Zero-energy scattering off a soft barrier

(a) In three dimensions H = −∇² + V (ħ²/2m = 1), with V = 6 − 6r for r < 1 and V = 0 beyond. The regular zero-energy solution with ℓ = 1 has the radial part r(1 − a/r³) outside. Enclose a.
(b) As in (a), with V = 6 − 6r² in place of 6 − 6r.
(c) As in (a), with V = 6 − 6r³ in place of 6 − 6r.

Bounds are rounded outwards (lower ones down, upper ones up). Gaps and percentages come from the rounded numbers as printed.

(a) Write that part as rf. Then f + Kf = 1, where K takes each rⁿ in Vf to ((n + 5)/3 − rⁿ⁺²)/((n + 2)(n + 5)). K is positive for the product (f, g) = (1/3)∫Vfg r⁴dr, and a = (1, (1 + K)⁻¹1). The Born terms are mₖ = (1, Kᵏ1).

m₀ = (1, 1) = 2/5 − 1/3 = 1/15. As K ≥ 0, a ≤ 1/15 < 0.066667.

K1 = 1/3 − 3r²/5 + r³/3, so m₁ = (1, K1) = 2/15 − 1/9 − 6/35 + 7/30 − 2/27 = 19/1890. Schwinger's a ≥ 2(1, g) − (g, (1 + K)g) with constant g gives a ≥ m₀²/(m₀ + m₁) = (1/15)²/(29/378) = 42/725 > 0.057931.

m₂ = (K1, K1) = 2/45 − 1/27 − 4/35 + 7/45 + 62/2025 − 19/125 + 46/495 − 1/54 = 2659/1559250. The same step on m₀ − a = (1, K(1 + K)⁻¹1) gives a ≤ m₀ − m₁²/(m₁ + m₂) = 1/15 − (19/1890)²/(9167/779625) < 0.058072.

So 0.057931 ≤ a ≤ 0.058072, a gap of 0.24% of a itself. Numerically (uncertified) a ≈ 0.0580659. On the same scale the lower bound misses it by 0.23%, and the upper bounds 0.066667 and 0.058072 by 15% and 0.011%. The partial sums of the Born series Σ(−1)ᵏmₖ are 0.0667, 0.0566 and 0.0583.

(b) m₀ = (1, 1) = 2/5 − 2/7 = 4/35. As K ≥ 0, a ≤ 4/35 < 0.11429.

K1 = 1/2 − 3r²/5 + 3r⁴/14, so m₁ = (1, K1) = 1/5 − 11/35 + 19/105 − 3/77 = 32/1155. Schwinger's a ≥ 2(1, g) − (g, (1 + K)g) with constant g gives a ≥ m₀²/(m₀ + m₁) = (4/35)²/(164/1155) = 132/1435 > 0.09198.

m₂ = (K1, K1) = 1/10 − 17/70 + 137/525 − 291/1925 + 297/6370 − 3/490 = 3904/525525. The same step on m₀ − a = (1, K(1 + K)⁻¹1) gives a ≤ m₀ − m₁²/(m₁ + m₂) = 4/35 − (32/1155)²/(18464/525525) < 0.09244.

So 0.09198 ≤ a ≤ 0.09244, a gap of 0.50% of a itself. Numerically (uncertified) a ≈ 0.092411. On the same scale the lower bound misses it by 0.47%, and the upper bounds 0.11429 and 0.09244 by 24% and 0.031%. The partial sums of the Born series Σ(−1)ᵏmₖ are 0.114, 0.0866 and 0.0940.

(c) m₀ = (1, 1) = 2/5 − 1/4 = 3/20. As K ≥ 0, a ≤ 3/20 = 0.15.

K1 = 3/5 − 3r²/5 + 3r⁵/20, so m₁ = (1, K1) = 6/25 − 6/35 − 3/20 + 3/20 − 3/130 = 207/4550. Schwinger's a ≥ 2(1, g) − (g, (1 + K)g) with constant g gives a ≥ m₀²/(m₀ + m₁) = (3/20)²/(1779/9100) = 273/2372 > 0.11509.

m₂ = (K1, K1) = 18/125 − 36/175 − 9/100 + 2/25 + 9/50 − 9/100 − 9/325 + 27/1000 − 1/400 = 2747/182000. The same step on m₀ − a = (1, K(1 + K)⁻¹1) gives a ≤ m₀ − m₁²/(m₁ + m₂) = 3/20 − (207/4550)²/(11027/182000) < 0.11584.

So 0.11509 ≤ a ≤ 0.11584, a gap of 0.65% of a itself. Numerically (uncertified) a ≈ 0.115787. On the same scale the lower bound misses it by 0.60%, and the upper bounds 0.15000 and 0.11584 by 30% and 0.046%. The partial sums of the Born series Σ(−1)ᵏmₖ are 0.150, 0.105 and 0.120.